Ground-state bootstrap of a soft mode with two components

On the whole of ℝ², with ħ = 1, H = ½(p_x² + p_y²) + V and
  V = −(x² + y²) + (x² + y²)² − 2xy.
Bound the ground energy E₀ on both sides.

Bounds, including derived ones, are rounded outwards (lower ones down, upper ones up). Widths, growth factors and percentages come from the printed numbers, and keep two significant digits.

Expanded, V = x⁴ + 2x²y² + y⁴ − x² − 2xy − y². The ground state is invariant under (x, y) → (−x, −y) and (x, y) → (y, x). The partial derivatives of V are
  V_x = 4x³ + 4xy² − 2x − 2y
  V_y = 4x²y + 4y³ − 2x − 2y
Stationarity, ⟨[H, O]⟩ = 0, gives
  O = xp_x: ⟨p_x²⟩ = 4⟨x⁴⟩ + 4⟨x²y²⟩ − 2⟨x²⟩ − 2⟨xy⟩
So E₀ = ⟨ε⟩, with ε = 3x⁴ + 6x²y² + 3y⁴ − 2x² − 4xy − 2y².

Every state has ⟨O†O⟩ ≥ 0, and the ground state also has ⟨O†[H, O]⟩ ≥ 0, as O cannot lower its energy. For O = ∂_x + W, with a polynomial W, these are ⟨P⟩ ≥ 0 and ⟨N⟩ ≥ 0, where
  P = xV_x + W² − W_x, N = ½V_xx − 2WV_x + 0.5|∇W|², and likewise in the other variables.

From below:
  O = ∂_x + 1.3x − 0.7y: P₁ = 4x⁴ + 4x²y² − 0.31x² − 3.82xy + 0.49y² − 1.3
  O = ∂_y − 0.7x + 1.3y: P₂ = 4x²y² + 4y⁴ + 0.49x² − 3.82xy − 0.31y² − 1.3
  ε − 0.5P₁ − 0.5P₂ = x⁴ + 2x²y² + y⁴ − 2.09x² − 0.18xy − 2.09y² + 1.3
This equals 0.08 + vᵀGv, where the positive pivots of G's Gaussian elimination show that it is a sum of squares:
  v = (y², xy, x², 1), G = [1, 0, 0.9, −1.045; 0, 0.2, 0, −0.09; 0.9, 0, 1, −1.045; −1.045, −0.09, −1.045, 1.22], pivots ≈ 1.0, 0.20, 0.19, 0.030
Hence E₀ ≥ 0.08.

From above:
  O = ∂_x + 2.5x − 0.3y: N₃ = −20x⁴ + 2.4x³y − 20x²y² + 2.4xy³ + 16x² + 8.8xy + 0.8y² + 2.17
  O = ∂_y − 0.3x + 2.5y: N₄ = 2.4x³y − 20x²y² + 2.4xy³ − 20y⁴ + 0.8x² + 8.8xy + 16y² + 2.17
  −ε − 0.18N₃ − 0.18N₄ = 0.6x⁴ − 0.864x³y + 1.2x²y² − 0.864xy³ + 0.6y⁴ − 1.024x² + 0.832xy − 1.024y² − 0.7812
This equals −1.35 + vᵀGv:
  v = (y², xy, x², 1), G = [0.6, −0.432, 0.4, −0.512; −0.432, 0.4, −0.432, 0.416; 0.4, −0.432, 0.6, −0.512; −0.512, 0.416, −0.512, 0.5688], pivots ≈ 0.60, 0.089, 0.10, 0.019
Hence E₀ ≤ 1.35.

Give weight 1 to x and y and weight 2 to each momentum. Both conditions, for all O up to a total weight, and stationarity, for products of two such O, form a semidefinite program in the moments. Its least and greatest ⟨H⟩ bound E₀, and its duals are checked exactly. The width between the bounds is relative to the zero-point energy, E₀ − min V ≈ 1.79.

constraints | free moments | lower | upper | width | seconds
⟨V⟩ with position moments only | 5 | −1.0001 | none | — | 0.02
weight 2, without ⟨O†[H, O]⟩ ≥ 0 | 5 | 0.15 | none | — | 0.03
weight 2 (8 operators) | 5 | 0.15 | 1.30 | 0.64 | 0.06
weight 3 (16 operators) | 10 | 0.773 | 0.99 | 0.12 | 0.08
weight 4 (30 operators) | 16 | 0.79132 | 0.804 | 0.0071 | 0.1
weight 5 (50 operators) | 25 | 0.79147456 | 0.7914820 | 4.2×10⁻⁶ | 0.3
weight 6 (80 operators) | 35 | 0.79147507 | 0.79147510 | 1.7×10⁻⁸ | 0.9

Trial states give E₀ ≤ 0.92 (Hartree product) and E₀ ≤ 0.79147509 (44 oscillator states a variable). The bootstrap's upper bound passes the first at weight 4.

With constraints left out at weight 5, each bound's distance from the opposite end of the best interval, [0.79147507, 0.79147509], grows by the factor in brackets:

restriction | lower | upper
momenta appear in no product | 0.763 (×54000) | 1.10 (×45000)
no product of two momenta | 0.79135 (×240) | 0.7961 (×670)
no O above weight 2 mixes variables | 0.772 (×37000) | 0.92 (×19000)
⟨O†O⟩ only without momenta | 0.791423 (×98) | 0.7927 (×180)
⟨O†O⟩ only to weight 4 | 0.791464 (×21) | 0.7926 (×160)

The same constraints bound other means. The further columns are uncertified.

mean of | certified at weight 5 | a loose optimum at weight 2, without ⟨O†[H, O]⟩ ≥ 0 | Hartree product state
x² | [0.35796, 0.35797] | 0.54 | 0.32
xy | [0.11667, 0.11668] | 0.30 | 0 within 10⁻⁴
x⁴ | [0.32530, 0.32531] | 0.41 | 0.26
p_x² | [0.84407, 0.84409] | 0.67 | 0.82

The covariance of x and y is in [0.11667, 0.11668], so they are correlated. The variance of x is at least 0.357, so the dipole sum rule makes its polarizability at least 4 × 0.357² ≥ 0.509. A Gaussian with variances 0.3 and 0.3 gives E₀ ≤ 0.954, above the best upper bound by 9.1% of the zero-point energy.